The order of the low levels of BeHe₂⁶⁺ (line, R = 0.6 bohr)

Two electrons move in the continuum around fixed nuclei: He(1), Be and He(2) lie on a line in that order, with spacing R, where R = 0.6. In atomic units Ĥ = h₁ + h₂ + 1/r₁₂, with h = −∇²/2 − 2/r_He(1) − 4/r_Be − 2/r_He(2). Energies omit the nuclear repulsion, 2·8/0.6 + 4/1.2 = 30. The point group is D∞h, of whose rotations about the z axis only multiples of 45° are used to sort the states. Levels are numbered 1¹Σg⁺, 2¹Σg⁺, … in each sector. How much of their order can be proved?

Bounds are rounded outwards (lower ones down, upper ones up). Gaps come from the printed numbers.

The states of h below −1.59 are counted by the eigenvalues above 1 of its Birman–Schwinger kernel. Expanding that in 1950 Sturmians, with a bound on the rest, shows that eigenvalue number 31 is at most 0.93, so there are only 30: 6×σg + 4×σu + 4×πu + 2×πg + 2×δg + δu + φu. Gaussian orbitals |i⟩ approximate those, and 3×σg + πg + 2×πu + δg + 2×σu more allow for correlation. Bounds on their residuals prove h ≥ Σ eᵢ|i⟩⟨i| − 1.59(1 − P), where P projects on all 43. These are the main ones used below, with their radius about the centre of charge, their mean inverse distance from each kind of centre (which shows where they sit) and their e:

orbital | √⟨r²⟩ | ⟨1/r_He(1)⟩ | ⟨1/r_Be⟩ | e
1σg | 0.413 | 1.71 | 4.07 | −14.654
1σu | 0.768 | 1.98 | 1.62 | −8.338
1πu | 0.904 | 1.14 | 1.45 | −6.076
2σg | 1.03 | 1.38 | 1.76 | −6.068
3σg | 1.3 | 1.10 | 0.97 | −4.108
1πg | 1.4 | 0.88 | 0.86 | −3.579
2σu | 1.8 | 0.81 | 0.77 | −3.476
1δg | 1.6 | 0.71 | 0.78 | −3.219
2πu | 2.0 | 0.63 | 0.73 | −2.985
4σg | 2.2 | 0.63 | 0.78 | −2.891
5σg | 2.6 | 0.57 | 0.52 | −2.195

Without repulsion a configuration has its bare energy, the sum of its e. A state with an electron outside P is only known to lie above −14.654 − 1.59 = −16.244, a ceiling on every bound from these orbitals. Bazley's projection restores part of the repulsion: by Cauchy–Schwarz, 1/r₁₂ is at least the operator that is (Q r₁₂ Q)⁻¹ on a set Q of configurations and 0 elsewhere, so that replacement lowers every level. Here Q holds all 1849 products, and the true Ĥ in the same space gives upper bounds (34 s). Each gap is relative to the level's distance below the one-electron ion at −14.652.

level | leading configuration (uncertified) | its bare energy | lower | upper | gap
1¹Σg⁺ | (1σg)² 98% | −14.654 − 14.654 = −29.308 | −27.032 | −26.862 | 1.4%
1³Σu⁺ | 1σg 1σu over 99% | −14.654 − 8.338 = −22.992 | −21.727 | −21.707 | 0.28%
1¹Σu⁺ | 1σg 1σu 98% | −14.654 − 8.338 = −22.992 | −21.370 | −21.285 | 1.3%
1³Σg⁺ | 1σg 2σg 99% | −14.654 − 6.068 = −20.722 | −19.648 | −19.631 | 0.34%
1³Πu | 1σg 1πu 99% | −14.654 − 6.076 = −20.730 | −19.563 | −19.542 | 0.43%
1¹Πu | 1σg 1πu 97% | −14.654 − 6.076 = −20.730 | −19.387 | −19.330 | 1.2%
2¹Σg⁺ | 1σg 2σg 95% | −14.654 − 6.068 = −20.722 | −19.371 | −19.275 | 2.1%
2³Σg⁺ | 1σg 3σg 97% | −14.654 − 4.108 = −18.762 | −17.873 | −17.852 | 0.66%
3¹Σg⁺ | 1σg 3σg 97% | −14.654 − 4.108 = −18.762 | −17.854 | −17.828 | 0.82%
2³Σu⁺ | 1σg 2σu 98% | −14.654 − 3.476 = −18.130 | −17.462 | −17.445 | 0.61%
1³Πg | 1σg 1πg 97% | −14.654 − 3.579 = −18.233 | −17.442 | −17.421 | 0.76%
1¹Πg | 1σg 1πg 97% | −14.654 − 3.579 = −18.233 | −17.434 | −17.408 | 0.94%
2¹Σu⁺ | 1σg 2σu 96% | −14.654 − 3.476 = −18.130 | −17.412 | −17.375 | 1.4%
1³Δg | 1σg 1δg 97% | −14.654 − 3.219 = −17.873 | −17.162 | −17.142 | 0.80%
1¹Δg | 1σg 1δg 97% | −14.654 − 3.219 = −17.873 | −17.158 | −17.136 | 0.89%
2³Πu | 1σg 2πu 96% | −14.654 − 2.985 = −17.639 | −17.018 | −17.000 | 0.77%
3³Σg⁺ | 1σg 4σg 96% | −14.654 − 2.891 = −17.545 | −16.971 | −16.954 | 0.74%
2¹Πu | 1σg 2πu 92% | −14.654 − 2.985 = −17.639 | −16.971 | −16.936 | 1.5%
4¹Σg⁺ | 1σg 4σg 91% | −14.654 − 2.891 = −17.545 | −16.912 | −16.866 | 2.1%
4³Σg⁺ | 1σg 5σg 98% | −14.654 − 2.195 = −16.849 | −16.374 | −16.327 | 2.8%
5¹Σg⁺ | 1σg 5σg 96% | −14.654 − 2.195 = −16.849 | −16.371 | −16.322 | 2.9%

The same calculation puts every other level at −16.259 or above, so exactly 7·1 + 4·2 + 6·3 + 4·6 = 57 states lie lower, counting each level's spin and spatial degeneracy. The proved order is 1¹Σg⁺ < 1³Σu⁺ < 1¹Σu⁺ < 1³Σg⁺ < 1³Πu < {1¹Πu, 2¹Σg⁺} < {2³Σg⁺, 3¹Σg⁺} < 2³Σu⁺ < {1³Πg, 1¹Πg, 2¹Σu⁺} < {1³Δg, 1¹Δg} < 2³Πu < {3³Σg⁺, 2¹Πu} < 4¹Σg⁺ < {4³Σg⁺, 5¹Σg⁺}, with chains of overlapping enclosures in braces. Within braces, 1³Πg lies below 2¹Σu⁺. Repulsion puts 2³Σu⁺ below 1¹Πg, although 1σg 2σu starts 0.103 above 1σg 1πg.

Separate Temple–Lehmann bounds with correlated Gaussians narrow 1¹Σg⁺ to [−26.87067067, −26.87066542], 1³Σu⁺ to [−21.7091717, −21.7091559], 1¹Σu⁺ to [−21.2914733, −21.2914495], 2¹Σg⁺ to [−19.28776, −19.28749] and 3¹Σg⁺ to [−17.8366, −17.8353]. That sharpens the order to 1¹Σg⁺ < 1³Σu⁺ < 1¹Σu⁺ < 1³Σg⁺ < 1³Πu < 1¹Πu < 2¹Σg⁺ < 2³Σg⁺ < 3¹Σg⁺ < 2³Σu⁺ < {1³Πg, 1¹Πg, 2¹Σu⁺} < {1³Δg, 1¹Δg} < 2³Πu < {3³Σg⁺, 2¹Πu} < 4¹Σg⁺ < {4³Σg⁺, 5¹Σg⁺}. Within braces, 1³Πg lies below 2¹Σu⁺.

Where one configuration makes up at least half of both a triplet and a singlet of the same symmetry, the best of these enclosures test Hund's rule. The means are those of the pure configuration in each spin:

configuration | levels | ⟨r₁₂⟩ | ⟨1/r₁₂⟩ | singlet − triplet | lower level
1σg 1σu | 1³Σu⁺, 1¹Σu⁺ | 0.888, 0.722 | 1.31, 1.79 | [0.4176826, 0.4177222] | triplet
1σg 2σg | 1³Σg⁺, 2¹Σg⁺ | 1.04, 0.999 | 1.12, 1.54 | [0.34324, 0.36051] | triplet
1σg 1πu | 1³Πu, 1¹Πu | 0.963, 0.868 | 1.23, 1.50 | [0.155, 0.233] | triplet
1σg 3σg | 2³Σg⁺, 3¹Σg⁺ | 1.26, 1.25 | 0.941, 0.992 | [0.0154, 0.0377] | triplet
1σg 2σu | 2³Σu⁺, 2¹Σu⁺ | 1.71, 1.70 | 0.707, 0.787 | [0.033, 0.087] | triplet
1σg 1πg | 1³Πg, 1¹Πg | 1.38, 1.38 | 0.848, 0.874 | [−0.013, 0.034] | undecided
1σg 1δg | 1³Δg, 1¹Δg | 1.52, 1.52 | 0.765, 0.778 | [−0.016, 0.026] | undecided
1σg 2πu | 2³Πu, 2¹Πu | 1.91, 1.90 | 0.661, 0.737 | [0.029, 0.082] | triplet
1σg 4σg | 3³Σg⁺, 4¹Σg⁺ | 2.06, 2.05 | 0.608, 0.702 | [0.042, 0.105] | triplet
1σg 5σg | 4³Σg⁺, 5¹Σg⁺ | 2.49, 2.49 | 0.507, 0.524 | [−0.044, 0.052] | undecided